How small can the fermium atom be?

The fermium atom has 100 electrons and a fixed nucleus, with H = Σᵢ(−½∇ᵢ² − 100/rᵢ) + W (continuum, nonrelativistic, atomic units), where W sums 1/rᵢⱼ over 4950 pairs. What do bounds on energies prove about ⟨Σrᵢ⟩, ⟨Σrᵢ²⟩ and ⟨Σ1/rᵢ²⟩ in an exact ground state, of energy E?

Bounds are rounded outwards (lower ones down, upper ones up), as are the two percentages that pin ⟨Σ1/rᵢ²⟩. The gap and percentages come from the printed numbers.

The Hartree–Fock determinant [Rn] 5f¹³ 7s ³F° gives E ≤ −31282. So for an observable A and any number t, a lower bound L on H + tA gives, in the ground state, t⟨A⟩ ≥ L − E ≥ L + 31282. Smearing the 100 electrons to Gaussians of width s lowers their repulsion, and their difference from a screening charge (charges q shaped like exp(−r²/a²)) has a positive Coulomb energy. Dropping that square gives Onsager's inequality W ≥ Σᵢu(rᵢ) − D, with u(r) = maxₛ[Σq erf(r/√(a² + s²))/r − 1/(√(2π)s)] and D = ΣΣqq′/√(π(a² + a′²)). That leaves independent electrons, whose lowest levels we add up. At t = 0, (q, a) = (3.8, 0.021), (15.7, 0.079), (38.4, 0.24), (39.8, 0.79) gives D ≤ 12162.17 (the unrounded sum of self-energies near 274, 1245, 2451, 800 and cross terms near 824, 683, 216, 2692, 888, 2089). At a few radii, with one term for each Gaussian and the smeared electron's self-energy last, adding the terms as rounded:

r | best s | u(r) | screened charge 100 − ru
0.01 | 0.011 | 171 + 221 + 180 + 57 − 36 = 593 | 94.1
0.03 | 0.016 | 113 + 210 + 179 + 57 − 25 = 534 | 84.0
0.1 | 0.034 | 38.0 + 141.3 + 169.1 + 56.5 − 11.7 = 393.2 | 60.7
0.3 | 0.081 | 12.7 + 52.3 + 116.0 + 54.0 − 4.9 = 230.1 | 31.0
1 | 0.28 | 3.80 + 15.70 + 38.40 + 36.16 − 1.42 = 92.64 | 7.4
3 | 1.2 | 1.27 + 5.23 + 12.79 + 13.22 − 0.33 = 32.18 | 3.5
10 | 4.2 | 0.380 + 1.569 + 3.837 + 3.976 − 0.095 = 9.667 | 3.3

Lower bounds on the filled levels of −½∇² − 100/r + u are 1s² −4422.67, 2s² −785.63, 2p⁶ −764.32, 3s² −205.19, 3p⁶ −194.06, 3d¹⁰ −172.76, 4s² −54.44, 4p⁶ −49.06, 4d¹⁰ −38.85, 4f¹⁴ −24.54, 5s² −12.11, 5p⁶ −9.86, 5d¹⁰ −5.81, 6s² −1.91, 6p⁶ −1.38, 5f¹⁴ −0.98, so E ≥ −19607.46 − 12162.17 ≥ −31770. That gap, 488 or 1.6% of the upper bound's size, gets divided by t, so t can't be small, while a large t distorts the atom.

The virial theorem puts the kinetic energy at T ≤ 31770. Hardy's inequality gives ⟨Σ1/rᵢ²⟩ ≤ 8T ≤ 254160. Filling oscillator shells, 2 × 1.5 + 6 × 2.5 + 12 × 3.5 + 20 × 4.5 + 30 × 5.5 + 30 × 6.5 = 510, gives ⟨Σrᵢ²⟩ ≥ 510²/2T ≥ 4.0. Filling hydrogenic ones gives ⟨Σ1/rᵢ⟩ ≤ 2√((2/2 + 8/8 + 18/18 + 32/32 + 40/50)T) ≤ 782, so ⟨Σrᵢ⟩ ≥ 100²/782 ≥ 12.7. Adding tA to the one-electron potential, and refitting the screening, gives, around the best t:

A | t | L | ⟨A⟩
Σ1/rᵢ² | −0.02 | −32944 | ≤ 83100
Σ1/rᵢ² | −0.05 | −35233 | ≤ 79020
Σ1/rᵢ² | −0.1 | −42712 | ≤ 114300
Σ1/rᵢ² | 0.03 | −30335 | ≥ 31566
Σ1/rᵢ² | 0.07 | −28820 | ≥ 35171
Σ1/rᵢ² | 0.15 | −26579 | ≥ 31353
Σrᵢ | 50 | −29719 | ≥ 31.2
Σrᵢ | 100 | −28017 | ≥ 32.6
Σrᵢ | 200 | −24963 | ≥ 31.5
Σrᵢ² | 50 | −30573 | ≥ 14.1
Σrᵢ² | 100 | −29769 | ≥ 15.1
Σrᵢ² | 200 | −28455 | ≥ 14.1

With the term 100r², (q, a) = (2.4, 0.017), (9.3, 0.054), (25.2, 0.15), (63, 0.4) gives D ≤ 15234.78 and, per electron, the lower bounds 1s² −4373.32, 2s² −737.76, 2p⁶ −716.10, 3s² −159.50, 3p⁶ −148.29, 3d¹⁰ −126.73, 4s² −9.58, 4p⁶ −4.19, 4d¹⁰ 6.04, 4f¹⁴ 20.29, 5s² 43.44, 5p⁶ 46.12, 5d¹⁰ 51.01, 5f¹⁴ 57.01, 5g⁸ 61.08, so H + tA ≥ −14534.16 − 15234.78 ≥ −29769. Hence ⟨Σrᵢ²⟩ ≥ (−29769 + 31282)/100 ≥ 15.1. Compared with t = 0, this filling has 8 more in 5g, with 2 fewer in 6s and 6 fewer in 6p.

With the term 100r, (q, a) = (2.5, 0.017), (9.3, 0.055), (26.8, 0.15), (61.4, 0.41) gives D ≤ 15302.08 and, per electron, the lower bounds 1s² −4366.99, 2s² −728.56, 2p⁶ −707.64, 3s² −145.23, 3p⁶ −134.44, 3d¹⁰ −113.85, 4s² 10.69, 4p⁶ 15.93, 4d¹⁰ 25.81, 4f¹⁴ 39.36, 5s² 65.26, 5p⁶ 67.85, 5d¹⁰ 72.58, 5f¹⁴ 78.53, 5g⁸ 83.70, so H + tA ≥ −12714.00 − 15302.08 ≥ −28017. Hence ⟨Σrᵢ⟩ ≥ (−28017 + 31282)/100 ≥ 32.6.

The term −0.05/r² lowers the effective l of s states to √(¼ − 0.1) − ½ = −0.11. Then (q, a) = (3.5, 0.018), (15, 0.073), (38.7, 0.23), (40.6, 0.78) gives D ≤ 12369.74 and, per electron, the lower bounds 1s² −5746.23, 2s² −919.21, 2p⁶ −795.97, 3s² −235.04, 3p⁶ −200.40, 3d¹⁰ −174.94, 4s² −62.54, 4p⁶ −50.57, 4d¹⁰ −39.17, 4f¹⁴ −24.36, 5s² −14.32, 5p⁶ −10.18, 5d¹⁰ −5.81, 6s² −2.18, 6p⁶ −1.36, 5f¹⁴ −0.88, so H + tA ≥ −22862.48 − 12369.74 ≥ −35233. Hence ⟨Σ1/rᵢ²⟩ ≤ (−35233 + 31282)/(−0.05) ≤ 79020.

For comparison, per electron in the determinant's (not canonical) orbitals:

subshell | ⟨1/r²⟩ | ⟨r⟩ | ⟨r²⟩
1s | 19812 | 0.0151 | 0.000306
2s | 2263 | 0.0630 | 0.00465
2p | 757 | 0.0531 | 0.00340
3s | 539 | 0.156 | 0.0276
3p | 181 | 0.147 | 0.0251
3d | 106 | 0.127 | 0.0188
4s | 152 | 0.327 | 0.120
4p | 50.9 | 0.325 | 0.120
4d | 29.0 | 0.318 | 0.116
4f | 18.3 | 0.300 | 0.104
5s | 41.1 | 0.662 | 0.489
5p | 13.4 | 0.687 | 0.528
5d | 6.80 | 0.754 | 0.644
5f | 2.77 | 1.04 | 1.32
6s | 6.40 | 1.59 | 2.82
6p | 1.80 | 1.81 | 3.73
7s | 0.277 | 5.81 | 38.4
sum over all 100 | 53362 | 59.3 | 98.2

So ⟨Σ1/rᵢ²⟩, of which 1s supplies 74%, is pinned between 65% and 149% of the determinant's value. The bound on ⟨Σrᵢ⟩ reaches 55% (from T alone, 21%), and that on ⟨Σrᵢ²⟩, of which 7s supplies 39%, reaches 15% (from T alone, 4.1%). Neither gets an upper bound, since for t < 0 the energy is unbounded below.